Moment hierarchy for the spin-1/2 Heisenberg model on a partly bond-decorated hyperhoneycomb lattice, J = (1, 1)

Spins 1/2 sit on the infinite hyperhoneycomb lattice with an extra site on each bond of one kind. Its 3D cell has eight sites (A1 to A4, B1 to B4), and B4(0,1,0) is B4 shifted by (0,1,0) cells. Each cell's ten bonds form two symmetry classes:
class 1, J₁ = 1: A1–A3, A2–A4 (original bonds, making dimers)
class 2, J₂ = 1: A1–B1, A1–B4(0,1,0), A2–B1, A2–B4, A3–B2, A3–B3(0,0,1), A4–B2(1,0,−1), A4–B3 (making chains)
H = Σ J Sᵢ·Sⱼ counts each bond once, with ħ = 1. Bound the ground-state energy per site, e.

Bounds and proved ranges are rounded outwards (lower ends down, upper ends up), and a tiny safety margin can shift even round values. Gaps and percentages come from the printed numbers.

Let c₁, c₂ be the means of ⟨S·S⟩ over each class. Then e = 0.25 c₁ + c₂. Squares give a first bound. Their four-spin terms cancel by S×S = iS, and an unbonded pair is given its extreme S·S.
Let S be A1's spin, and L₁ the spin of A3 and L₂ the sum over B1, B4(0,1,0). For U = −2.14 S − 0.21 L₁ − 0.5 L₂ + iS×(0.43 L₁ + L₂) and V = 1.07 + S·(0.43 L₁ + L₂),
  0 ≤ U†·U + V² = 4.5796 + 3.2939 S·L₁ + 6.56 S·L₂ + 0.182775 L₁² + 0.855 L₁·L₂ + L₂².
On average S·L₁ = c₁, S·L₂ = 2c₂, L₁² = 0.75, L₁·L₂ ≤ 0.5 and L₂² ≤ 2, so 3.2939 c₁ + 13.12 c₂ ≥ −1143069/160000.
Multiplying by 0.07622 gives e ≥ −0.54453 + R, with the remainder R = −0.00107 c₁ − 0.000007 c₂ (rounded away from zero). Since c₁ ≤ 1/4 and c₂ ≤ 1/4, R ≥ −0.00027. So e ≥ −0.5448.

Any state bounds e from above. These repeat a unit along the given cell vectors, perhaps with commuting or disjoint gates on top, so that interval arithmetic can evaluate them on the infinite lattice.
optimized unit | repeated by | e ≤
eight unentangled spins | (1,0,0) (0,1,0) (0,0,1) | −0.3125 + 10⁻⁶
eight spins with 10 commuting gates exp(−iθSᶻSᶻ), one a bond, in local axes | (1,0,0) (0,1,0) (0,0,1) | −0.4562
one 16-site cluster | (1,0,0) (0,2,0) (0,1,−1) | −0.4443
one 16-site cluster joined by four 4-site gates | (1,1,0) (1,0,−1) (1,−1,0) | −0.4765

The matrix ⟨P†Q⟩ over any list of operators is positive semidefinite in every state. A ground state averaged over symmetries keeps its energy, so entries can be equated under translations and 16 point operations, and many vanish or coincide by spin symmetries and time reversal. Optimizing over the remaining entries, or moments, is a semidefinite program, whose dual certificate is verified in interval arithmetic. Lists are centred on A1 and B1, with 1 included, and reach is the sum of an operator's sites' distances from the centre, in bonds. For example, with A1, A3, B1 as sites 0 to 2, the matrix's real part, summed over components, includes
P \ Q | S₀ | S₁ | S₂ | iS₀×S₁ | iS₀×S₂
S₀ | 3/4 | c₁ | c₂ | −c₁ | −c₂
S₁ | c₁ | 3/4 | ⟨S₁·S₂⟩ | c₁ | 0
S₂ | c₂ | ⟨S₁·S₂⟩ | 3/4 | 0 | c₂
iS₀×S₁ | −c₁ | c₁ | 0 | 3/8 − (1/2)c₁ | (1/2)⟨S₁·S₂⟩
iS₀×S₂ | −c₂ | 0 | c₂ | (1/2)⟨S₁·S₂⟩ | 3/8 − (1/2)c₂

rung | operators added (how many at each centre) | moments | e ≥ | relative gap to −0.4765 | uncertified c₁, c₂ | seconds
1 | Sᵢ to reach 1 (4+3) | 5 | −0.9376 | 97% | −0.75, −0.75 | <0.1
2 | Sᵢ to reach 7 (94+85) | 231 | −0.9376 | 97% | −0.75, −0.75 | 0.1
3 | Sᵢ·Sⱼ on bonds to reach 9 (37+34) | 326 | −0.6660 | 40% | −0.43, −0.56 | 0.2
4 | Sᵢ×Sⱼ on bonds to reach 9 (37+34) | 516 | −0.5158 | 8.2% | −0.33, −0.43 | 0.5
5 | rank-2 SᵢSⱼ on bonds to reach 9 (37+34) | 516 | −0.5158 | 8.2% | −0.33, −0.43 | 0.5
6 | products of spins two steps apart to reach 4 (42+39) | 866 | −0.5086 | 6.7% | −0.31, −0.43 | 0.9
7 | three-spin products to reach 5 (32+28) | 1333 | −0.4998 | 4.9% | −0.29, −0.43 | 2
8 | Sᵢ·Sⱼ on bonds to reach 11 (59+54); Sᵢ×Sⱼ on bonds to reach 15 (143+132); rank-2 SᵢSⱼ on bonds to reach 11 (59+54); products of spins two steps apart to reach 8 (132+117); three-spin products to reach 9 (104+92) | 4412 | −0.4967 | 4.2% | −0.29, −0.42 | 32
Rank 2 is the symmetric traceless part of the tensor product, and pairs two steps apart get all three products. Three-spin products live on connected triples, as Sᵢ(Sⱼ·Sₖ) and Sᵢ·(Sⱼ×Sₖ). The levels of a two-arm star require 2c₂ ≥ −1, but rungs 1, 2 and 3 have −1.50, −1.50 and −1.12. Rung 4 has −0.86.

Starting from rung 7's −0.4998, each group of operators is either dropped or extended by one shell, and the extensions' gains were used to choose rung 8:
operators | e ≥ if dropped | next reach (how many) | moments | e ≥ if extended
Sᵢ | −0.5039 | 8 (134+127) | 1591 | −0.4998
Sᵢ·Sⱼ on bonds | −0.4999 | 11 (59+54) | 1451 | −0.4997
Sᵢ×Sⱼ on bonds | −0.5056 | 11 (59+54) | 1568 | −0.4990
rank-2 SᵢSⱼ on bonds | −0.4998 | 11 (59+54) | 1686 | −0.4998
products of spins two steps apart | −0.5018 | 6 (78+69) | 1601 | −0.4994
three-spin products | −0.5086 | 6 (56+52) | 1692 | −0.4987
Dropping three-spin products costs most, 0.0088 or 38% of that rung's gap. Of the extensions that were run, that of three-spin products gains most, 0.0011 or 4.7% of that rung's gap. Adding Sᵢ·Sⱼ on bonds gained 0.2716 at first, but only 0.0001 of that is lost by dropping them now.

Rung 8 raises the −0.5448 worked out above to −0.4967, with a separate certificate that isn't printed. So −0.4967 ≤ e ≤ −0.4765, which is 0.1640 to 0.1842 below the unentangled state's −0.3125. Quantum Monte Carlo on 1152 sites at temperature 1/40 gives an uncertified −0.4816 ± 0.0001, 75% of the way from the lower bound to the upper. Minimizing and maximizing a mean under rung 7 and e ≤ −0.4765 bounds it too.
symmetry-averaged mean | rung 8, uncertified | best trial state | proved range
c₁ | −0.293 | −0.278 | −0.476 to −0.104
c₂ | −0.423 | −0.407 | −0.451 to −0.357
S·S on A1–A2 (2 steps) | 0.179 | not run | 0.073 to 0.233
S·S on A1–B2 (2 steps) | 0.176 | not run | 0.033 to 0.233
S·S on A1–B4 (3 steps) | −0.165 | not run | −0.288 to 0.019
S·S on A1–A4 (3 steps) | −0.128 | not run | −0.253 to 0.050
S·S on A1–A1(0,1,0) (4 steps) | 0.126 | not run | not run

At other values of J₂, rung 7 and a state with commuting gates, its repeating unit and angles chosen afresh for each row, give these bounds, beside the rung's uncertified means:
J₂ | e ≥ | e ≤ | relative gap | c₁ | c₂ | S·S on A1–A2
0.25 | −0.2190 | −0.2101 | 4.2% | −0.63 | −0.24 | 0.07
0.5 | −0.2979 | −0.2756 | 8.1% | −0.46 | −0.36 | 0.15
0.75 | −0.3952 | −0.3622 | 9.1% | −0.36 | −0.41 | 0.17
1.25 | −0.6077 | −0.5532 | 9.9% | −0.25 | −0.44 | 0.19
1.5 | −0.7172 | −0.6517 | 10% | −0.23 | −0.44 | 0.19
2 | −0.9386 | −0.8507 | 10% | −0.20 | −0.44 | 0.20